Proving Temple's hypothesis for ¹A₁′, ³E′ and ¹E′ in Li₃⁷⁺ (equilateral triangle, R = 0.8 bohr)

Two electrons move in the continuum around fixed nuclei: Li(1), Li(2) and Li(3) form an equilateral triangle of side R, where R = 0.8. In atomic units Ĥ = h₁ + h₂ + 1/r₁₂, with h = −∇²/2 − 3/r_Li(1) − 3/r_Li(2) − 3/r_Li(3). Energies omit the nuclear repulsion, 3·9/0.8 = 33.75. The point group is D3h, with Li(1) at (0.46, 0, 0), Li(2) at (−0.23, 0.40, 0) and Li(3) at (−0.23, −0.40, 0). In each of the sectors ¹A₁′ (totally symmetric), ³E′ (transforming like x) and ¹E′, the levels are E₀ ≤ E₁ ≤ …, with each multiplet counted once. How much repulsion must a bound on E₁ keep for Temple's inequality to bound E₀?

Bounds are rounded outwards (lower ones and ρ down, upper ones up). Gaps and widths come from the printed numbers, and the gaps are rounded up.

For a normalized ψ of K symmetrized correlated Gaussians, λ = ⟨Ĥ⟩ is an upper bound and r = (Ĥ − λ)ψ is the residual. If λ < ρ ≤ E₁, then (Ĥ − E₀)(Ĥ − ρ) ≥ 0, which gives Temple's E₀ ≥ λ − ‖r‖²/(ρ − λ). Even with half its kinetic energy, h is certified to stay above −18.2. So with T the electrons' kinetic energy and any s > 0, Ĥ + c ≥ (T + s)/2 for c = 36.4 + s/2. Dividing the product by Ĥ + c discounts the residual's short wavelengths, and gives the weighted bound E₀ ≥ λ − μ(ρ + c)/(ρ − λ) for a certified μ ≥ 2⟨r|(T + s)⁻¹|r⟩. Both norms are rounded up far enough to cover the rounding of λ.

The states of h below −2.01 are counted by the eigenvalues above 1 of its Birman–Schwinger kernel. Expanding that in 1950 Sturmians, with a bound on the rest, shows that eigenvalue number 30 is at most 0.955, so there are only 29: 6×a₁′ + 6×e′ + 4×a₂″ + 3×e″ + a₂′. Gaussian orbitals |i⟩ approximate those, and 2×a₁′ + 2×e′ + e″ + a₂″ more, marked °, allow for correlation. Bounds on their residuals prove h ≥ Σ eᵢ|i⟩⟨i| − 2.01(1 − P), where P projects on all 38. These are the main ones used below, with their radius about the centre of charge and their e:

orbital | √⟨r²⟩ | e
1a₁′ | 0.544 | −13.782
1e′ | 0.705 | −9.727
2a₁′ | 1.29 | −5.552
2e′ | 1.2 | −4.884
3a₁′ | 1.3 | −4.228
3e′ | 1.6 | −4.095
4a₁′ | 2.4 | −2.976
4e′ | 2.4 | −2.667
6e′ | 2.9 | −2.332
7a₁′° | 1.6 | −1.465
7e′° | 1.5 | −0.978
8e′° | 1.6 | −0.398

Without repulsion a configuration has its bare energy, the sum of its e. A state with an electron outside P is only known to lie above −13.782 − 2.01 = −15.792, a ceiling on every bound from these orbitals. Bazley's projection restores part of the repulsion: by Cauchy–Schwarz, 1/r₁₂ is at least the operator that is (Q r₁₂ Q)⁻¹ on a set Q of configurations and 0 elsewhere, so that replacement lowers every level. A bound is set either by an eigenvalue of the matrix inside Q or by something left outside. Q starts from the lowest two configurations. Each later step adds the lowest one outside if that holds the bound down, and otherwise the one that gains most at that step. The first few give a certificate: with their bare energies D on a diagonal and a rounded matrix M ≥ Q r₁₂ Q, completing squares in D + M⁻¹ − x leaves as many negative ones as there are eigenvalues below x. That is done with the exact M⁻¹ and shown rounded, without terms under 0.0005, and rounding M and x can leave it a little below the table's row for the same configurations. The conclusions use each table's last row, and not these short certificates. Each table also shows how far below λ the two bounds on E₀ fall with that ρ, rounded up.

¹A₁′ has 8·9/2 (a₁′⊗a₁′) + 8·9/2 (e′⊗e′) + 5·6/2 (a₂″⊗a₂″) + 4·5/2 (e″⊗e″) + 1·2/2 (a₂′⊗a₂′) = 98 configurations. With K = 128 (61 s), λ = −25.81601699, ‖r‖² = 0.481, s = 10, c = 41.4 and μ = 2.77×10⁻⁶.

added to Q | its bare energy | ρ set by | ρ | ρ − λ | Temple gap | weighted gap
nothing |  | (1e′)² | −19.454 | 6.36201699 | 0.0757 | 0.00000956
(1a₁′)² | −13.782 − 13.782 = −27.564 | (1e′)² | −19.454 | 6.36201699 | 0.0757 | 0.00000956
(1e′)² | −9.727 − 9.727 = −19.454 | 1a₁′ 2a₁′ | −19.334 | 6.48201699 | 0.0743 | 0.00000943
1a₁′ 2a₁′ | −13.782 − 5.552 = −19.334 | Q's matrix | −18.533 | 7.28301699 | 0.0661 | 0.00000870
1a₁′ 4a₁′ | −13.782 − 2.976 = −16.758 | Q's matrix | −18.505 | 7.31101699 | 0.0658 | 0.00000868
1a₁′ 7a₁′° | −13.782 − 1.465 = −15.247 | Q's matrix | −18.464 | 7.35201699 | 0.0655 | 0.00000865
1e′ 3e′ | −9.727 − 4.095 = −13.822 | Q's matrix | −18.442 | 7.37401699 | 0.0653 | 0.00000863
all 98 |  | Q's matrix | −18.375 | 7.44101699 | 0.0647 | 0.00000858

Dropping the repulsion already gives ρ > λ. For the first three, with x = −18.534:

rows of M | rows of M⁻¹, to four decimals | diagonal of D + M⁻¹ − x
0.706  −0.193  −0.176 | 1.5520  0.3318  0.1802 | −7.4780
−0.193  0.835  0.125 | 0.3318  1.2862  −0.0796 | 0.3662
−0.176  0.125  1.286 | 0.1802  −0.0796  0.8100 | 0.0100

The quadratic form is about −7.478(v₁ − 0.044v₂ − 0.024v₃)² + 0.381(v₂ − 0.188v₃)² + 0.0009v₃². Outside Q nothing is below 1a₁′ 3a₁′ at −18.010, so E₁ ≥ −18.534, against the table's −18.533.

³E′ has 8·8 (a₁′⊗e′) + 8·7/2 (e′⊗e′) + 8·1 (e′⊗a₂′) + 5·4 (a₂″⊗e″) + 4·3/2 (e″⊗e″) = 126 configurations. With K = 128 (58 s), λ = −22.3340861, ‖r‖² = 0.682, s = 10, c = 41.4 and μ = 1.61×10⁻⁵.

added to Q | its bare energy | ρ set by | ρ | ρ − λ | Temple gap | weighted gap
nothing |  | 1a₁′ 2e′ | −18.666 | 3.6680861 | 0.186 | 0.0000998
1a₁′ 1e′ | −13.782 − 9.727 = −23.509 | 1a₁′ 2e′ | −18.666 | 3.6680861 | 0.186 | 0.0000998
1a₁′ 2e′ | −13.782 − 4.884 = −18.666 | 1a₁′ 3e′ | −17.877 | 4.4570861 | 0.154 | 0.0000850
1a₁′ 3e′ | −13.782 − 4.095 = −17.877 | Q's matrix | −17.852 | 4.4820861 | 0.153 | 0.0000846
1a₁′ 4e′ | −13.782 − 2.667 = −16.449 | Q's matrix | −17.829 | 4.5050861 | 0.152 | 0.0000843
1a₁′ 7e′° | −13.782 − 0.978 = −14.760 | Q's matrix | −17.806 | 4.5280861 | 0.151 | 0.0000839
1e′ 2e′ | −9.727 − 4.884 = −14.611 | Q's matrix | −17.801 | 4.5330861 | 0.151 | 0.0000839
all 126 |  | Q's matrix | −17.774 | 4.5600861 | 0.150 | 0.0000835

Dropping the repulsion already gives ρ > λ. For the first three, with x = −17.853:

rows of M | rows of M⁻¹, to four decimals | diagonal of D + M⁻¹ − x
0.956  −0.053  −0.133 | 1.0600  0.0397  0.0847 | −4.5960
−0.053  1.232  0.086 | 0.0397  0.8162  −0.0400 | 0.0032
−0.133  0.086  1.624 | 0.0847  −0.0400  0.6248 | 0.6008

The quadratic form is about −4.596(v₁ − 0.009v₂ − 0.018v₃)² + 0.602(v₃ − 0.065v₂)² + 0.0010v₂². Outside Q nothing is below 1a₁′ 4e′ at −16.449, so E₁ ≥ −17.853, against the table's −17.852.

¹E′ has 8·8 (a₁′⊗e′) + 8·9/2 (e′⊗e′) + 8·1 (e′⊗a₂′) + 5·4 (a₂″⊗e″) + 4·5/2 (e″⊗e″) = 138 configurations. With K = 128 (52 s), λ = −21.673359, ‖r‖² = 0.918, s = 10, c = 41.4 and μ = 3.38×10⁻⁵.

added to Q | its bare energy | ρ set by | ρ | ρ − λ | Temple gap | weighted gap
nothing |  | (1e′)² | −19.454 | 2.219359 | 0.414 | 0.000335
1a₁′ 1e′ | −13.782 − 9.727 = −23.509 | (1e′)² | −19.454 | 2.219359 | 0.414 | 0.000335
(1e′)² | −9.727 − 9.727 = −19.454 | 1a₁′ 2e′ | −18.666 | 3.007359 | 0.306 | 0.000256
1a₁′ 2e′ | −13.782 − 4.884 = −18.666 | Q's matrix | −18.336 | 3.337359 | 0.276 | 0.000234
1e′ 3e′ | −9.727 − 4.095 = −13.822 | Q's matrix | −18.314 | 3.359359 | 0.274 | 0.000233
1e′ 8e′° | −9.727 − 0.398 = −10.125 | Q's matrix | −18.299 | 3.374359 | 0.273 | 0.000232
1e′ 6e′ | −9.727 − 2.332 = −12.059 | Q's matrix | −18.285 | 3.388359 | 0.271 | 0.000231
all 138 |  | Q's matrix | −18.218 | 3.455359 | 0.266 | 0.000227

Dropping the repulsion already gives ρ > λ. For the first three, with x = −18.338:

rows of M | rows of M⁻¹, to four decimals | diagonal of D + M⁻¹ − x
0.683  −0.131  −0.040 | 1.5132  0.2313  0.0808 | −3.6578
−0.131  0.914  −0.163 | 0.2313  1.1563  0.1627 | 0.0403
−0.040  −0.163  1.215 | 0.0808  0.1627  0.8475 | 0.5195

The quadratic form is about −3.658(v₁ − 0.063v₂ − 0.022v₃)² + 0.521(v₃ + 0.322v₂)² + 0.0009v₂². Outside Q nothing is below 1a₁′ 3e′ at −17.877, so E₁ ≥ −18.338, against the table's −18.336.

Below, E₀ is enclosed by λ and the smallest gap. Separate Ritz calculations bound E₁ from above. The width of E₀'s enclosure is given relative to the ionization energy (the ion's ground energy, from a separate trial function, less this level's upper bound: −13.779 + 25.816 = 12.037 for ¹A₁′, −13.779 + 22.334 = 8.555 for ³E′, −13.779 + 21.673 = 7.894 for ¹E′).

sector | leading configurations of E₀ → E₁ (uncertified) | E₀ | width | E₁ | E₁ − E₀
¹A₁′ | (1a₁′)² (99%) → 1a₁′ 2a₁′ (97%) | [−25.81602557, −25.81601699] | 0.000071% | [−18.375, −18.321] | [7.441, 7.496]
³E′ | 1a₁′ 1e′ (over 99%) → 1a₁′ 2e′ (98%) | [−22.3341696, −22.3340861] | 0.00098% | [−17.774, −17.736] | [4.560, 4.599]
¹E′ | 1a₁′ 1e′ (98%) → (1e′)² (76%) | [−21.673586, −21.673359] | 0.0029% | [−18.218, −18.169] | [3.455, 3.505]

The second Ritz value of ψ's Gaussians, −18.259 in ¹A₁′, −17.455 in ³E′ and −18.080 in ¹E′, is above E₁ and would be a false ρ. The lowest triplet is ³E′, as the same methods give ³A₂″ ≥ −19.614, ³A₁′ ≥ −18.493, ³A₂′ ≥ −18.345 and at least −17.210 in every other sector.